Closed-form bounds for a benzenoid C₃₁H₁₇ radical of eight rings in the Hubbard model

The molecule is C₃₁H₁₇, with the SMILES [CH]1C=C2C=C3C=CC=CC3=C3C=CC4=C5C(=CC6=CC=CC7=C6C5=CC=C7)C=C1C4=C23. Its 31 carbons, numbered in that order, have one π orbital each, and the 38 bonds are 1–2–…–27, 28–29–30–31, 1–29, 3–31, 5–10, 11–31, 14–30, 15–24, 16–28, 18–23 and 22–27. The Hamiltonian is H = −t Σ hᵢⱼ + U Σ nᵢ↑nᵢ↓, where hᵢⱼ = Σσ (c†ᵢσ cⱼσ + h.c.) hops along a bond. Here t = 1 and U = 2, so energies are in units of t.

We bracket E₀, the lowest energy of this finite lattice model with 31 π electrons, from the bond graph and its spectrum. Working figures are rounded, while bounds come from interval arithmetic.

Bounds are rounded outwards (lower ones down, upper ones up), and working figures to the nearest. Gaps and percentages come from the printed bounds.

The graph is bipartite, with the 16 atoms 1, 3, 5, 7, 9, 11, 13, 15, 17, 19, 21, 23, 25, 27, 28 and 30 on one sublattice and 15 on the other, so by Lieb's theorem the ground state has spin 1/2. Its adjacency matrix A has one zero eigenvalue, and the others are ±x, where y = x² solves y¹⁵ − 38y¹⁴ + 644y¹³ − … − 3092 = 0. So x = 2.6346, 2.4605, 2.1940, 1.8964, 1.8219, 1.7146, 1.5420, 1.3401, 1.2192, 1 (four times), 0.7428 and 0.3527. Dropping the repulsion gives E₀ ≥ −2Σx ≥ −43.838.

At half filling the repulsion equals Σ(nᵢ − 1)². Give each atom all of its repulsion and half of each hop. Its d neighbours act as one orbital with hopping √d/2, so that star's lowest energy is 0.5 − √(0.25 + d). With 17 of degree 2 and 14 of degree 3, E₀ ≥ −17×1.0000 − 14×1.3028 = −35.2392.

Langer and Mattis's bound splits H − 15.5 by spin, into two copies of Tσ + 0.5Σsᵢ(nᵢσ − ½), where Tσ is one spin's hopping and sᵢ = 2nᵢ,−σ − 1 = ±1 is conserved. With s the diagonal matrix of those signs, each is at least −½tr√(A² + 0.25 − 0.5(As + sA)). Changing sign on one sublattice reverses only the last term, so by concavity it can be dropped:
E₀ ≥ 15.5 − tr√(A² + 0.25) ≈ 15.5 − 2(2.6816 + 2.5108 + 2.2503 + 1.9612 + 1.8893 + 1.7860 + 1.6210 + 1.4303 + 1.3177 + 4×1.1180 + 0.8954 + 0.6119) − 0.5 = −31.8550, and the certified bound is E₀ ≥ −31.856.

Counting closed walks avoids the eigenvalues. From tr A² = 76, Jensen's inequality gives E₀ ≥ 15.5 − 31√(76/31 + 0.25) ≥ −35.454. The graph has 38 bonds, 59 two-bond paths, 93 three-bond paths, 14 three-armed stars and eight 6-cycles, so tr A⁴ = 2×38 + 4×59 = 312 and tr A⁶ = 2×38 + 12×59 + 6×93 + 12×14 + 12×8 = 1606. The Gauss rule with these moments of y = x² has nodes at the roots of 1948y² − 13037y + 12356, 1.1430 and 5.5495, with weights 21.7937 and 9.2063. It can only overestimate √(y + 0.25), whose fourth derivative is negative, so E₀ ≥ −32.393, which recovers 85% of the 3.598 that Jensen lost.

For upper bounds, let the two spins fill the negative levels of −A with opposite staggered potentials ±Δ. At Δ = 0.2, with ω = √(x² + Δ²), each eigenvalue ±x contributes −x²/ω to the hopping energy and Δ/ω to the total staggered moment.

x | eigenvalues | ω | x²/ω | Δ/ω
2.6346 | 2 | 2.6422 | 2.6270 | 0.0757
2.4605 | 2 | 2.4686 | 2.4524 | 0.0810
2.1940 | 2 | 2.2031 | 2.1849 | 0.0908
1.8964 | 2 | 1.9069 | 1.8860 | 0.1049
1.8219 | 2 | 1.8328 | 1.8111 | 0.1091
1.7146 | 2 | 1.7262 | 1.7031 | 0.1159
1.5420 | 2 | 1.5549 | 1.5292 | 0.1286
1.3401 | 2 | 1.3549 | 1.3255 | 0.1476
1.2192 | 2 | 1.2355 | 1.2031 | 0.1619
1.0000 | 8 | 1.0198 | 0.9806 | 0.1961
0.7428 | 2 | 0.7693 | 0.7172 | 0.2600
0.3527 | 2 | 0.4055 | 0.3068 | 0.4932
0.0000 | 1 | 0.2000 | 0.0000 | 1.0000

The hopping energy is −43.3374, and the moment per atom is m = 0.19697. Each atom's double occupancy is (1 − mᵢ²)/4, and uneven moments only lower the total, so this spin-density wave's repulsion is at most 15.5(1 − m²) ≈ 14.8986, and E₀ ≤ −28.438. A self-consistent unrestricted determinant reaches −28.505, with |n↑ − n↓| = 0.42 (17), 0.33 (19, 21), 0.30 (28), 0.27 (27), 0.26 (4, 25), 0.21 (2, 15), 0.20 (1, 20), 0.17 (26), 0.16 (13, 18), 0.15 (12, 16), 0.14 (22, 24, 29), 0.13 (6), 0.12 (3, 14, 23), 0.11 (8, 9, 11, 30), 0.10 (7, 10) and 0.09 (5, 31) on the atoms in brackets.

A product of singlets puts the six-electron ground state on the hexagons {3, 4, 5, 10, 11, 31}, {14, 15, 16, 28, 29, 30} and {18, 19, 20, 21, 22, 23} (at most −5.4094 each) and the two-electron one on 1–2, 6–7, 8–9, 12–13, 24–25 and 26–27 (1 − √5 = −1.2361 each), and leaves one electron on atom 17. The other 14 bonds average to zero, so E₀ ≤ −23.644.

With the unrestricted determinant, −31.856 ≤ E₀ ≤ −28.505, a gap of 12% of that state's binding energy from separate atoms. Redoing the closed-form constructions at other U gives:

U | E₀ ≥ | ≤ spin-density wave | ≤ product of singlets | gap to the best of these
0.5 | −40.294 | −39.966 | −32.418 | 0.82%
1 | −37.143 | −36.097 | −29.172 | 2.9%
4 | −24.284 | −17.365 | −15.976 | 40%
8 | −15.854 | −9.267 | −8.977 | 71%
16 | −8.972 | −4.719 | −4.658 | 90%